Order of two Bloch levels at Y in an orthorhombic lattice with space group Pmna

A particle in the infinite continuum has H = −∇² + V, with

V = −0.4 C₁ − 0.5 C₂ + 0.5 C₃
C₁ = cos x cos z
C₂ = cos x cos y cos z
C₃ = cos x sin y sin 2z

The coordinates are the phases bᵢ·r of the cell's reciprocal basis, so ∇² = ∂x² + 1.5∂y² + 0.5∂z², with energies in units of ħ²b₁²/2m. Reciprocal vectors G = (h, j, l) have integer entries, and |G|² = h² + 1.5j² + 0.5l².

At Bloch vector k = (0, 1/2, 0), sector A is even under (x, y, z) → (−x, y, z), (−x + π, −y, z + π) and (x + π, y, −z + π). Sector B is even under (−x, y, z) and (−x + π, y, −z + π), and odd under (x + π, −y, z + π). Bound their lowest levels, E_A and E_B, and Δ = E_B − E_A.

Bounds are rounded outwards (lower ones down, upper ones up), and each term in a sum's upper bound is rounded up. Percentages, and bounds on Δ for this V, come from the printed numbers.

Term by term V ≥ −(0.4×1 + 0.5×1 + 0.5×1) = −1.4, and subdividing the cell proves V ≥ v = −0.96.

Sector A has symmetrized waves of kinetic energy 0.375, 0.875, 1.875, …, of which five are needed.

function | kinetic energy t | mean square
f₁ = cos(y/2) | 0.375 | 1/2
f₂ = cos x cos(y/2) cos z | 1.875 | 1/8
f₃ = cos x sin(y/2) sin 2z | 3.375 | 1/8
f₄ = cos x cos(3y/2) cos z | 4.875 | 1/8
f₅ = cos x sin(3y/2) sin 2z | 6.375 | 1/8

C₁f₁ = f₂
C₂f₁ = (1/2) f₂ + (1/2) f₄
C₃f₁ = (1/2) f₃ + (1/2) f₅
Vf₁ = −0.65 f₂ + 0.25 f₃ − 0.25 f₄ + 0.25 f₅

So f₁ has energy θ = 0.375, and squared couplings (after normalization) w₂ = 0.65²/4 = 0.105625, w₃ = 0.25²/4 = 0.015625, w₄ = 0.25²/4 = 0.015625 and w₅ = 0.25²/4 = 0.015625. W = V − v is nonnegative with mean 0.96 in f₁, so Cauchy–Schwarz gives W ≥ |Wf₁⟩⟨Wf₁|/⟨f₁, Wf₁⟩ (Aronszajn). This rank-one term lifts the lowest level of −∇² + v from −0.585 to at least E, for any E between that and the next level, −0.085, at which Σ w/(t + v − E) ≤ 0.96²/(E + 0.585) − 0.96. At E = −0.09 the left side is 0.105625/1.005 + 0.015625/2.505 + 0.015625/4.005 + 0.015625/5.505 ≤ 0.106 + 0.007 + 0.004 + 0.003 = 0.120 and the right is at least 0.901, so E_A ≥ −0.09. V averages 0 in f₂, so f₁ + u f₂ has energy (0.375 − 0.325 u + 0.46875 u²)/(1 + 0.25 u²), and u = 0.41 gives E_A ≤ 0.31.

Sector B starts at t = 0.375, 0.875, 1.875, …, of which five are needed.

function | t | mean square
g₁ = sin(y/2) | 0.375 | 1/2
g₂ = cos x sin(y/2) cos z | 1.875 | 1/8
g₃ = cos x cos(y/2) sin 2z | 3.375 | 1/8
g₄ = cos x sin(3y/2) cos z | 4.875 | 1/8
g₅ = cos x cos(3y/2) sin 2z | 6.375 | 1/8

C₁g₁ = g₂
C₂g₁ = −(1/2) g₂ + (1/2) g₄
C₃g₁ = (1/2) g₃ − (1/2) g₅
Vg₁ = −0.15 g₂ + 0.25 g₃ − 0.25 g₄ − 0.25 g₅

Here θ = 0.375, and w₂ = 0.15²/4 = 0.005625, w₃ = 0.25²/4 = 0.015625, w₄ = 0.25²/4 = 0.015625 and w₅ = 0.25²/4 = 0.015625. Now W has mean 0.96, and E = −0.09 lies between −0.585 and −0.085. The sum is 0.005625/1.005 + 0.015625/2.505 + 0.015625/4.005 + 0.015625/5.505 ≤ 0.006 + 0.007 + 0.004 + 0.003 = 0.020, against 0.96²/0.495 − 0.96 ≥ 0.901, so E_B ≥ −0.09. V averages 0 in g₃, so g₁ + u g₃ has energy (0.375 + 0.125 u + 0.84375 u²)/(1 + 0.25 u²), and u = −0.083 gives E_B ≤ 0.37.

So far −0.4 ≤ Δ ≤ 0.46, which leaves the order open. Now let P project on a sector's n functions of least kinetic energy, listed above or not. Ritz's upper bound ignores the rest. Schur's lower bound keeps the couplings to them, but lowers V to −0.96 among them. Aronszajn's lowers W = V + 0.96 ≥ 0 to WP(PWP)⁻¹PW, and also bounds the second level, which Temple's inequality needs.

sector | n | Ritz (upper) | Schur | Aronszajn | Temple | (upper − best lower)/splitting | time
A | 1 | 0.38 | −0.09 | −0.09 | no bound | 712% | 4 ms
A | 3 | 0.308 | 0.288 | 0.289 | 0.209 | 29% | 4 ms
A | 7 | 0.3007 | 0.2918 | 0.2921 | 0.2341 | 13% | 5 ms
A | 16 | 0.29354 | 0.29327 | 0.29328 | 0.29011 | 0.39% | 5 ms
A | 36 | 0.2933104 | 0.2933058 | 0.2933058 | 0.2931989 | 0.0070% | 9 ms
A | 82 | 0.29330609 | 0.29330607 | 0.29330607 | 0.29330588 | 3.0×10⁻⁵% | 18 ms
B | 1 | 0.38 | −0.09 | −0.09 | no bound | 712% | 4 ms
B | 3 | 0.372 | 0.355 | 0.355 | 0.267 | 26% | 4 ms
B | 7 | 0.3657 | 0.3578 | 0.3580 | 0.2981 | 12% | 4 ms
B | 16 | 0.359349 | 0.359308 | 0.359309 | 0.358641 | 0.061% | 5 ms
B | 36 | 0.3593164 | 0.3593123 | 0.3593123 | 0.3592007 | 0.0062% | 8 ms
B | 82 | 0.35931259 | 0.35931258 | 0.35931258 | 0.35931248 | 1.5×10⁻⁵% | 17 ms

Hence 0.06600649 ≤ Δ ≤ 0.06600652, and A is lower. Among all the levels at this k (uncertified), E_A is band 1 and E_B is band 2.

First-order perturbation theory gives Δ = 0, missing the splitting. Second order gives 0.375 − 0.105625/1.5 − 0.015625/3 − 0.015625/4.5 − 0.015625/6 ≈ 0.293299 for A, which is provably too low, by about 0.011% of |Δ|. For B it gives 0.375 − 0.005625/1.5 − 0.015625/3 − 0.015625/4.5 − 0.015625/6 ≈ 0.359965, which is provably too high, by about 0.99% of |Δ|.

By Hellmann–Feynman, ⟨C⟩ is a level's slope in that term's amplitude. Every term has mean 0 in f₁ and g₁. The means in the converged states are uncertified, and the last column is proved.

term | mean in state A | in state B | Δ without the term
C₁ | 0.21 | 0.05 | [−0.000001, 0.000001]
C₂ | 0.12 | −0.01 | [−0.000001, 0.000001]
C₃ | −0.03 | −0.03 | [0.0658, 0.0659]